Proving Temple's hypothesis for ¹A₁, ³B₂ and ¹B₂ in HeH₄⁴⁺ (zigzag, R = 2 bohr)

Two electrons move in the continuum around fixed nuclei: H(1), H(2), He, H(3) and H(4) form a planar zigzag with bonds R and angles of 120°, where R = 2. In atomic units Ĥ = h₁ + h₂ + 1/r₁₂, with h = −∇²/2 − 1/r_H(1) − 1/r_H(2) − 2/r_He − 1/r_H(3) − 1/r_H(4). Energies omit the nuclear repulsion, 2·1/2 + 2·2/2 + 1/3.464 + 2·2/3.464 + 2·1/5.292 + 1/6.928 ≈ 4.966. The point group is C2v, with H(1) at (0, −3.46, −0.33), H(2) at (0, −1.73, 0.67) and He at (0, 0, −0.33) and the others placed by symmetry. In each of the sectors ¹A₁ (totally symmetric), ³B₂ (transforming like y) and ¹B₂, the levels are E₀ ≤ E₁ ≤ …, with each multiplet counted once. How much repulsion must a bound on E₁ keep for Temple's inequality to bound E₀?

Bounds are rounded outwards (lower ones and ρ down, upper ones up). Gaps and widths come from the printed numbers, and the gaps are rounded up.

For a normalized ψ of K symmetrized correlated Gaussians, λ = ⟨Ĥ⟩ is an upper bound and r = (Ĥ − λ)ψ is the residual. If λ < ρ ≤ E₁, then (Ĥ − E₀)(Ĥ − ρ) ≥ 0, which gives Temple's E₀ ≥ λ − ‖r‖²/(ρ − λ). Even with half its kinetic energy, h is certified to stay above −6.8. So with T the electrons' kinetic energy and any s > 0, Ĥ + c ≥ (T + s)/2 for c = 13.6 + s/2. Dividing the product by Ĥ + c discounts the residual's short wavelengths, and gives the weighted bound E₀ ≥ λ − μ(ρ + c)/(ρ − λ) for a certified μ ≥ 2⟨r|(T + s)⁻¹|r⟩. Both norms are rounded up far enough to cover the rounding of λ.

The states of h below −0.738 are counted by the eigenvalues above 1 of its Birman–Schwinger kernel. Expanding that in 1925 Sturmians, with a bound on the rest, shows that eigenvalue number 34 is at most 0.987, so there are only 33: 14×a₁ + 8×b₂ + 7×b₁ + 4×a₂. Gaussian orbitals |i⟩ approximate those, and 2×b₂ + 3×a₁ + b₁ more, marked °, allow for correlation. Bounds on their residuals prove h ≥ Σ eᵢ|i⟩⟨i| − 0.738(1 − P), where P projects on all 39. These are the main ones used below, with their radius about the centre of charge, their mean inverse distance from each kind of centre (which shows where they sit) and their e:

orbital | √⟨r²⟩ | ⟨1/r_H(1)⟩ | ⟨1/r_H(2)⟩ | ⟨1/r_He⟩ | e
1a₁ | 0.922 | 0.29 | 0.52 | 1.97 | −3.597
1b₂ | 2.18 | 0.38 | 0.73 | 0.54 | −2.413
2a₁ | 2.29 | 0.38 | 0.71 | 0.64 | −2.299
3a₁ | 2.63 | 0.43 | 0.43 | 0.51 | −1.898
2b₂ | 3.4 | 0.62 | 0.42 | 0.37 | −1.722
4a₁ | 2.9 | 0.39 | 0.34 | 0.59 | −1.563
3b₂ | 2.7 | 0.32 | 0.46 | 0.50 | −1.525
6a₁ | 3.2 | 0.27 | 0.38 | 0.44 | −1.276
4b₂ | 3.8 | 0.28 | 0.33 | 0.30 | −1.129
7b₂ | 4.9 | 0.31 | 0.30 | 0.32 | −0.938
9b₂° | 3.4 | 0.29 | 0.61 | 0.75 | −0.552

Without repulsion a configuration has its bare energy, the sum of its e. A state with an electron outside P is only known to lie above −3.597 − 0.738 = −4.335, a ceiling on every bound from these orbitals. Bazley's projection restores part of the repulsion: by Cauchy–Schwarz, 1/r₁₂ is at least the operator that is (Q r₁₂ Q)⁻¹ on a set Q of configurations and 0 elsewhere, so that replacement lowers every level. A bound is set either by an eigenvalue of the matrix inside Q or by something left outside. Q starts from the lowest two configurations. Each later step adds the lowest one outside if that holds the bound down, and otherwise the one that gains most at that step. The first few give a certificate: with their bare energies D on a diagonal and a rounded matrix M ≥ Q r₁₂ Q, completing squares in D + M⁻¹ − x leaves as many negative ones as there are eigenvalues below x. That is done with the exact M⁻¹ and shown rounded, without terms under 0.0005, and rounding M and x can leave it a little below the table's row for the same configurations. The conclusions use each table's last row, and not these short certificates. Each table also shows how far below λ the two bounds on E₀ fall with that ρ, rounded up.

¹A₁ has 17·18/2 (a₁⊗a₁) + 10·11/2 (b₂⊗b₂) + 8·9/2 (b₁⊗b₁) + 4·5/2 (a₂⊗a₂) = 254 configurations. With K = 256 (130 s), λ = −6.1198908, ‖r‖² = 0.0629, s = 5, c = 16.1 and μ = 2.26×10⁻⁶.

added to Q | its bare energy | ρ set by | ρ | ρ − λ | Temple gap | weighted gap
nothing |  | 1a₁ 2a₁ | −5.896 | 0.2238908 | 0.281 | 0.0001031
(1a₁)² | −3.597 − 3.597 = −7.194 | 1a₁ 2a₁ | −5.896 | 0.2238908 | 0.281 | 0.0001031
1a₁ 2a₁ | −3.597 − 2.299 = −5.896 | 1a₁ 3a₁ | −5.495 | 0.6248908 | 0.101 | 0.0000384
1a₁ 3a₁ | −3.597 − 1.898 = −5.495 | Q's matrix | −5.422 | 0.6978908 | 0.0902 | 0.0000346
1a₁ 6a₁ | −3.597 − 1.276 = −4.873 | Q's matrix | −5.415 | 0.7048908 | 0.0893 | 0.0000343
1a₁ 4a₁ | −3.597 − 1.563 = −5.160 | Q's matrix | −5.409 | 0.7108908 | 0.0885 | 0.0000340
(1b₂)² | −2.413 − 2.413 = −4.826 | Q's matrix | −5.403 | 0.7168908 | 0.0878 | 0.0000338
all 254 |  | Q's matrix | −5.373 | 0.7468908 | 0.0843 | 0.0000325

Dropping the repulsion already gives ρ > λ. For the first three, with x = −5.422:

rows of M | rows of M⁻¹, to four decimals | diagonal of D + M⁻¹ − x
1.117  −0.332  0.043 | 0.9356  0.1366  0.0065 | −0.8364
−0.332  2.293  −0.414 | 0.1366  0.4695  0.0754 | −0.0045
0.043  −0.414  2.500 | 0.0065  0.0754  0.4124 | 0.3394

The quadratic form is about −0.836(v₁ − 0.163v₂ − 0.008v₃)² + 0.339(v₃ + 0.225v₂)² + 0.0006v₂². Outside Q nothing is below 1a₁ 4a₁ at −5.160, so E₁ ≥ −5.422.

³B₂ has 17·10 (a₁⊗b₂) + 8·4 (b₁⊗a₂) = 202 configurations. With K = 256 (130 s), λ = −5.5378825, ‖r‖² = 0.0561, s = 5, c = 16.1 and μ = 4.94×10⁻⁶.

added to Q | its bare energy | ρ set by | ρ | ρ − λ | Temple gap | weighted gap
nothing |  | 1a₁ 2b₂ | −5.319 | 0.2188825 | 0.257 | 0.0002434
1a₁ 1b₂ | −3.597 − 2.413 = −6.010 | 1a₁ 2b₂ | −5.319 | 0.2188825 | 0.257 | 0.0002434
1a₁ 2b₂ | −3.597 − 1.722 = −5.319 | 1a₁ 3b₂ | −5.122 | 0.4158825 | 0.135 | 0.0001305
1a₁ 3b₂ | −3.597 − 1.525 = −5.122 | Q's matrix | −5.002 | 0.5358825 | 0.105 | 0.0001024
1a₁ 7b₂ | −3.597 − 0.938 = −4.535 | Q's matrix | −4.993 | 0.5448825 | 0.103 | 0.0001007
1a₁ 9b₂° | −3.597 − 0.552 = −4.149 | Q's matrix | −4.991 | 0.5468825 | 0.103 | 0.0001004
1b₂ 4a₁ | −2.413 − 1.563 = −3.976 | Q's matrix | −4.990 | 0.5478825 | 0.103 | 0.0001002
all 202 |  | Q's matrix | −4.983 | 0.5548825 | 0.102 | 0.0000990

Dropping the repulsion already gives ρ > λ. For the first three, with x = −5.004:

rows of M | rows of M⁻¹, to four decimals | diagonal of D + M⁻¹ − x
2.36  −0.48  −0.27 | 0.4417  0.0634  0.0445 | −0.5643
−0.48  3.33  0.02 | 0.0634  0.3094  0.0041 | −0.0056
−0.27  0.02  2.65 | 0.0445  0.0041  0.3819 | 0.2639

The quadratic form is about −0.564(v₁ − 0.112v₂ − 0.079v₃)² + 0.267(v₃ + 0.034v₂)² + 0.0012v₂². Outside Q nothing is below 1a₁ 4b₂ at −4.726, so E₁ ≥ −5.004, against the table's −5.002.

¹B₂ has 17·10 (a₁⊗b₂) + 8·4 (b₁⊗a₂) = 202 configurations. With K = 256 (130 s), λ = −5.486623, ‖r‖² = 0.0690, s = 5, c = 16.1 and μ = 5.25×10⁻⁶.

added to Q | its bare energy | ρ set by | ρ | ρ − λ | Temple gap | weighted gap
nothing |  | 1a₁ 2b₂ | −5.319 | 0.167623 | 0.412 | 0.000338
1a₁ 1b₂ | −3.597 − 2.413 = −6.010 | 1a₁ 2b₂ | −5.319 | 0.167623 | 0.412 | 0.000338
1a₁ 2b₂ | −3.597 − 1.722 = −5.319 | 1a₁ 3b₂ | −5.122 | 0.364623 | 0.190 | 0.000159
1a₁ 3b₂ | −3.597 − 1.525 = −5.122 | Q's matrix | −4.989 | 0.497623 | 0.139 | 0.000118
1a₁ 7b₂ | −3.597 − 0.938 = −4.535 | Q's matrix | −4.978 | 0.508623 | 0.136 | 0.000115
1a₁ 9b₂° | −3.597 − 0.552 = −4.149 | Q's matrix | −4.975 | 0.511623 | 0.135 | 0.000115
1b₂ 3a₁ | −2.413 − 1.898 = −4.311 | Q's matrix | −4.972 | 0.514623 | 0.135 | 0.000114
all 202 |  | Q's matrix | −4.966 | 0.520623 | 0.133 | 0.000113

Dropping the repulsion already gives ρ > λ. For the first three, with x = −4.991:

rows of M | rows of M⁻¹, to four decimals | diagonal of D + M⁻¹ − x
2.15  −0.56  −0.37 | 0.4996  0.0850  0.0717 | −0.5194
−0.56  3.30  −0.01 | 0.0850  0.3175  0.0134 | −0.0105
−0.37  −0.01  2.59 | 0.0717  0.0134  0.3964 | 0.2654

The quadratic form is about −0.519(v₁ − 0.164v₂ − 0.138v₃)² + 0.275(v₃ + 0.091v₂)² + 0.0011v₂². Outside Q nothing is below 1a₁ 4b₂ at −4.726, so E₁ ≥ −4.991, against the table's −4.989.

Below, E₀ is enclosed by λ and the smallest gap. Separate Ritz calculations bound E₁ from above. The width of E₀'s enclosure is given relative to the ionization energy (the ion's ground energy, from a separate trial function, less this level's upper bound: −3.592 + 6.119 = 2.527 for ¹A₁, −3.592 + 5.537 = 1.945 for ³B₂, −3.592 + 5.486 = 1.894 for ¹B₂).

sector | leading configurations of E₀ → E₁ (uncertified) | E₀ | width | E₁ | E₁ − E₀
¹A₁ | (1a₁)² (90%) → 1a₁ 2a₁ (77%) | [−6.1199233, −6.1198908] | 0.0013% | [−5.373, −5.330] | [0.746, 0.790]
³B₂ | 1a₁ 1b₂ (96%) → 1a₁ 2b₂ (96%) | [−5.5379815, −5.5378825] | 0.0051% | [−4.983, −4.960] | [0.554, 0.578]
¹B₂ | 1a₁ 1b₂ (93%) → 1a₁ 2b₂ (90%) | [−5.486736, −5.486623] | 0.0060% | [−4.966, −4.935] | [0.520, 0.552]

The lowest triplet is ³B₂, as the same methods give ³A₁ ≥ −5.459, ³B₁ ≥ −4.941 and ³A₂ ≥ −4.671.